Order of two Bloch levels at k = (1, 0, 0) in a base-centred monoclinic lattice with space group C2/m

A particle in the infinite continuum has H = −∇² + V, with

V = −0.6 C₁ + 0.5 C₂
C₁ = cos x cos y
C₂ = cos(x + z) cos y

The coordinates are the phases bᵢ·r of the conventional cell's reciprocal basis, so ∇² = ∂x² + 0.5∂x∂z + 1.25∂y² + 1.5∂z², with energies in units of ħ²b₁²/2m. Reciprocal vectors G = (h, j, l) have integer entries with h + j even, and |G|² = h² + 0.5hl + 1.25j² + 1.5l².

At Bloch vector k = (1, 0, 0), sector A is even under (x, y, z) → (−x, −y, −z) and (x, −y, z). Sector B is even under (x, −y, z), and odd under (−x, −y, −z). Bound their lowest levels, E_A and E_B, and Δ = E_B − E_A.

Bounds are rounded outwards (lower ones down, upper ones up). Percentages, and bounds on Δ for this V, come from the printed numbers.

Term by term, V ≥ v = −(0.6×1 + 0.5×1) = −1.1.

Sector A has symmetrized waves of kinetic energy 1, 1.25, 2, …, of which eight are needed.

function | kinetic energy t | mean square
f₁ = cos x | 1 | 1/2
f₂ = cos y | 1.25 | 1/2
f₃ = cos y cos z | 2.75 | 1/4
f₄ = cos(x + z) | 3 | 1/2
f₅ = cos 2x cos y | 5.25 | 1/4
f₆ = cos x cos 2y | 6 | 1/4
f₇ = cos(2x + z) cos y | 7.75 | 1/4
f₈ = cos(x + z) cos 2y | 8 | 1/4

C₁f₁ = (1/2) f₂ + (1/2) f₅
C₂f₁ = (1/2) f₃ + (1/2) f₇
Vf₁ = −0.3 f₂ + 0.25 f₃ − 0.3 f₅ + 0.25 f₇
C₁f₂ = (1/2) f₁ + (1/2) f₆
C₂f₂ = (1/2) f₄ + (1/2) f₈
Vf₂ = −0.3 f₁ + 0.25 f₄ − 0.3 f₆ + 0.25 f₈

So f₁ has energy θ = 1, and squared couplings (after normalization) w₂ = 0.3² = 0.09, w₃ = 0.25²/2 = 0.03125, w₅ = 0.3²/2 = 0.045 and w₇ = 0.25²/2 = 0.03125. Orthogonal to f₁ and f₂, H ≥ t + v ≥ 2 − 1.1 = 0.9. So E = 0.741 is a lower bound if the Schur complement of H − E on f₁ and f₂ is nonnegative. Each other function lowers that by at most the product of its couplings over t + v − E, which leaves 1/2 × [[a, b], [b, c]], with
a = 0.259 − 0.03125/0.909 − 0.045/3.409 − 0.03125/5.909 ≥ 0.2061
c = 0.509 − 0.0625/1.159 − 0.045/4.159 − 0.03125/6.159 ≥ 0.4391
b = −0.3
As a > 0 and ac ≥ b², E_A ≥ 0.741. From above, f₁ + u f₂ has energy (1 − 0.6 u + 1.25 u²)/(1 + u²), and u = 0.67 gives E_A ≤ 0.801.

Sector B starts at t = 1, 2, 2.75, …, of which eleven are needed.

function | t | mean square
g₁ = sin x | 1 | 1/2
g₂ = sin(x − z) | 2 | 1/2
g₃ = cos y sin z | 2.75 | 1/4
g₄ = sin(x + z) | 3 | 1/2
g₅ = sin 2x cos y | 5.25 | 1/4
g₆ = sin x cos 2y | 6 | 1/4
g₇ = sin(x − z) cos 2y | 7 | 1/4
g₈ = sin(2x + z) cos y | 7.75 | 1/4
g₉ = sin(x + z) cos 2y | 8 | 1/4
g₁₀ = sin(x + 2z) | 8 | 1/2
g₁₁ = sin(x + 2z) cos 2y | 13 | 1/4

C₁g₁ = (1/2) g₅
C₂g₁ = −(1/2) g₃ + (1/2) g₈
Vg₁ = −0.25 g₃ − 0.3 g₅ + 0.25 g₈
C₁g₃ = −(1/4) g₂ + (1/4) g₄ − (1/4) g₇ + (1/4) g₉
C₂g₃ = −(1/4) g₁ − (1/4) g₆ + (1/4) g₁₀ + (1/4) g₁₁
Vg₃ = −0.125 g₁ + 0.15 g₂ − 0.15 g₄ − 0.125 g₆ + 0.15 g₇ − 0.15 g₉ + 0.125 g₁₀ + 0.125 g₁₁

Here θ = 1, and w₃ = 0.25²/2 = 0.03125, w₅ = 0.3²/2 = 0.045 and w₈ = 0.25²/2 = 0.03125. Keeping g₁ and g₃, with E = 0.87 below 2 − 1.1:
a = 0.13 − 0.045/3.28 − 0.03125/5.78 ≥ 0.1108
c = 0.94 − 0.0225/0.03 − 0.0225/1.03 − 0.0078125/4.03 − 0.01125/5.03 − 0.026875/6.03 − 0.0078125/11.03 ≥ 0.1588
b = −0.125
As a > 0 and ac ≥ b², E_B ≥ 0.87. From above, g₁ + u g₃ has energy (1 − 0.25 u + 1.375 u²)/(1 + 0.5 u²), and u = 0.14 gives E_B ≤ 0.983.

So far 0.069 ≤ Δ ≤ 0.242, which already puts A lower. Now let P project on a sector's n functions of least kinetic energy, listed above or not. Ritz's upper bound ignores the rest. Schur's lower bound keeps the couplings to them, but lowers V to −1.1 among them. Aronszajn's lowers W = V + 1.1 ≥ 0 to WP(PWP)⁻¹PW, and also bounds the second level, which Temple's inequality needs.

sector | n | Ritz (upper) | Schur | Aronszajn | Temple | (upper − best lower)/splitting | time
A | 1 | 1.00 | 0.05 | 0.12 | no bound | 430% | 5 ms
A | 3 | 0.801 | 0.740 | 0.745 | 0.579 | 27% | 5 ms
A | 7 | 0.771 | 0.759 | 0.760 | 0.680 | 5.4% | 5 ms
A | 16 | 0.761603 | 0.761532 | 0.761533 | 0.760352 | 0.034% | 6 ms
A | 37 | 0.7615415 | 0.7615374 | 0.7615374 | 0.7614345 | 0.0020% | 7 ms
B | 1 | 1.00 | 0.89 | 0.89 | no bound | 54% | 4 ms
B | 3 | 0.982 | 0.961 | 0.961 | 0.892 | 10% | 3 ms
B | 8 | 0.9707 | 0.9651 | 0.9652 | 0.9371 | 2.7% | 4 ms
B | 19 | 0.966043 | 0.966011 | 0.966012 | 0.965644 | 0.015% | 4 ms
B | 42 | 0.96601468 | 0.96601415 | 0.96601415 | 0.96600321 | 0.00026% | 6 ms

Hence 0.20447265 ≤ Δ ≤ 0.20447728, and A is lower. Among all the levels at this k (uncertified), E_A is band 1 and E_B is band 2.

First-order perturbation theory gives Δ = 0, missing the splitting. Second order gives 1 − 0.09/0.25 − 0.03125/1.75 − 0.045/4.25 − 0.03125/6.75 ≈ 0.606925 for A, which is provably too low, by about 76% of |Δ|. For B it gives 1 − 0.03125/1.75 − 0.045/4.25 − 0.03125/6.75 ≈ 0.966925, which is provably too high, by about 0.45% of |Δ|.

By Hellmann–Feynman, ⟨C⟩ is a level's slope in that term's amplitude. Every term has mean 0 in f₁ and g₁. The means in the converged states are uncertified, and the last column is proved.

term | mean in state A | in state B | Δ without the term
C₁ | 0.50 | 0.04 | [−0.000001, 0.000001]
C₂ | −0.11 | −0.09 | [0.199, 0.200]